Free energy of the three-species Widom–Rowlinson gas on the triangle-centred kagome lattice

The infinite triangle-centred kagome lattice has sites A to E in each cell (x,y). The bonds are A–B, A–C(−1,0), A–E(0,−1), B–C, B–C(−1,0), B–D, B–E, B–E(0,−1), C–D, C–E, C–E(1,−1), D–E and their translates, where a bare letter means cell 0. Each site is empty (0, with n = 0) or holds a particle a, b or c (n = 1). cᵢⱼ is 1 for two particles of different species and otherwise 0. The Boltzmann weight has a factor (1 − cᵢⱼ) for each bond and (3/2)^nᵢ for each site. Z sums these weights on a box of N sites with free boundaries. Bound p = lim (ln Z)/N, which is −βf per site.

Bounds are rounded outwards (lower ones down, upper ones up). Gaps and percentages come from the printed numbers.

Give the states 0, a, b, c independent probabilities (2/11, 3/11, 3/11, 3/11) on A and D; (1, 0, 0, 0) on B, C and E, which breaks no exclusion. By Gibbs–Bogoliubov, p is at least any state's entropy plus its mean log weight, here 0.5492 + (18/55) ln(3/2), so p ≥ 0.6818.

Order the sites by y, then x, then letter, and write the weight as a product of one factor W per site, which depends on that site and on a few earlier ones, its shield. Summing over the last site turns its W into a number R(shield), and so on backwards, so each site multiplies Z by between min R and max R. Moving a positive factor from some sites in one W to their translates in another leaves p unchanged, and can make R more even. Each site is numbered 0, and its shield 1, 2, … is the first k of its list, but always includes those before the semicolon, with which it interacts.
A: C(−1,0), E(0,−1); E(1,−1), E(−1,0), E(2,−1), E(−2,0)
B: A, C(−1,0), E(0,−1); E(1,−1), E(−1,0), E(2,−1)
C: B, E(1,−1); E(2,−1), E(−1,0), E(3,−1), E(−2,0)
D: C, B; E(−1,0), E(2,−1), E(−2,0), E(1,−1)
E: D, C, B; E(−1,0), E(2,−1), E(−2,0)
Shield states are listed up to permuting the species. States that break an exclusion within the shield cannot occur, and are left out.

With nothing moved, only the sites that interact with site 0 matter.
A: With the exclusion already obeyed on 1–2, W = (1 − c₀₁)(1 − c₀₂) · (3/2)^n₀, so R(00) = 1 + 3×3/2 = 11/2, R(0a) = R(a0) = R(aa) = 1 + 3/2 = 5/2.
B: With the exclusion already obeyed on 1–2, 1–3 and 2–3, W = (1 − c₀₁)(1 − c₀₂)(1 − c₀₃) · (3/2)^n₀, so R(000) = 1 + 3×3/2 = 11/2, and otherwise R = 5/2.
C: W = (1 − c₀₁)(1 − c₀₂) · (3/2)^n₀, so R(00) = 1 + 3×3/2 = 11/2, R(0a) = R(a0) = R(aa) = 1 + 3/2 = 5/2, R(ab) = 1.
D: With the exclusion already obeyed on 1–2, W = (1 − c₀₁)(1 − c₀₂) · (3/2)^n₀, so R(00) = 1 + 3×3/2 = 11/2, R(0a) = R(a0) = R(aa) = 1 + 3/2 = 5/2.
E: With the exclusion already obeyed on 1–2, 1–3 and 2–3, W = (1 − c₀₁)(1 − c₀₂)(1 − c₀₃) · (3/2)^n₀, so R(000) = 1 + 3×3/2 = 11/2, and otherwise R = 5/2.
Hence 5/2 × 5/2 × 1 × 5/2 × 5/2 ≤ e^(5p) ≤ 11/2 × 11/2 × 11/2 × 11/2 × 11/2, and 0.733 ≤ p ≤ 1.705.

At k = 2, move factors from 1 of A to 0 of C; 2 of A to 0 of E; 2 of B to 0 of C; 2 of D to 0 of B; 1 of D to 0 of C; 2 of E to 0 of C; 1,2 of A to 0,2 of C and 1,2 of D to 0,1 of C.
A: With the exclusion already obeyed on 1–2, W = (1 − c₀₁)(1 − c₀₂) · (3/2)^n₀ · (9/4)^(n₁ − n₁n₂ + n₂), so R(00) = 1 + 3×3/2 = 11/2, R(0a) = R(a0) = R(aa) = 9/4 + 27/8 = 45/8.
B: With the exclusion already obeyed on 1–2, 1–3 and 2–3, W = (1 − c₀₁)(1 − c₀₂)(1 − c₀₃) · (3/2)^n₀ · (7/4)^n₂ · (4/9)^n₀, so R(000) = 1 + 3×2/3 = 3, R(00a) = R(a00) = R(a0a) = 1 + 2/3 = 5/3, and otherwise R = 35/12.
C: W = (1 − c₀₁)(1 − c₀₂) · (3/2)^n₀ · (4/9)^(2n₀ − n₀n₁ − n₀n₂) · (4/7)^(2n₀), so R(00) = 1 + 3×128/1323 = 569/441, R(0a) = R(a0) = 1 + 32/147 = 179/147, R(aa) = 1 + 24/49 = 73/49, R(ab) = 1.
D: With the exclusion already obeyed on 1–2, W = (1 − c₀₁)(1 − c₀₂) · (3/2)^n₀ · (9/4)^(n₁ − n₁n₂ + n₂), so R(00) = 1 + 3×3/2 = 11/2, R(0a) = R(a0) = R(aa) = 9/4 + 27/8 = 45/8.
E: With the exclusion already obeyed on 1–2, 1–3 and 2–3, W = (1 − c₀₁)(1 − c₀₂)(1 − c₀₃) · (3/2)^n₀ · (4/9)^n₀ · (7/4)^n₂, so R(000) = 1 + 3×2/3 = 3, R(00a) = R(a00) = R(a0a) = 1 + 2/3 = 5/3, and otherwise R = 35/12.
Hence 11/2 × 5/3 × 1 × 11/2 × 5/3 ≤ e^(5p) ≤ 45/8 × 3 × 73/49 × 45/8 × 3, and 0.886 ≤ p ≤ 1.211.

Next, arbitrary moved factors are optimized for each side separately, the lower one by a local search. The upper bound is then the Markov entropy decomposition, which replaces the entropy per site by that of a site given its shield. Gaps are relative to Δ ≈ 1.02, the midpoint of the best bounds.
k | shield states | p ≥ | p ≤ | gap/Δ | time
2 | 29 | 0.989 | 1.062 | 7.2% | 0.2 s
3 | 53 | 0.991 | 1.062 | 7.0% | 0.3 s
4 | 159 | 1.012 | 1.030 | 1.8% | 0.5 s
5 | 535 | 1.0158 | 1.0255 | 0.95% | 0.9 s
6 | 1,847 | 1.0178 | 1.0218 | 0.39% | 9 s

The Bethe approximation, 0.9780, lies 3.9% of Δ below the best lower bound. At k = 5, the upper bound is 1.705 with nothing moved, 1.2197 with one-site factors, 1.0531 with pairs, 1.0276 with triples and 1.0255 with four-site factors, as with all factors.

The local distribution that attains the k = 6 upper bound has, uncertified, ⟨nᵢ⟩ = 0.500, against 0.327 in the product state. With the weight (3/2)^(nᵢ) changed to w^(nᵢ), w = 5/4 gives p ≤ 0.9339 and w = 9/5 gives p ≤ 1.1164. As p is convex in ln w, with slope ⟨nᵢ⟩, chords to p ≥ 1.0178 prove 0.460 ≤ ⟨nᵢ⟩ ≤ 0.541, averaged over sites. For the entropy s = p − ⟨nᵢ⟩ ln(3/2) that means 0.798 ≤ s ≤ 0.836, out of ln 4 = 1.386.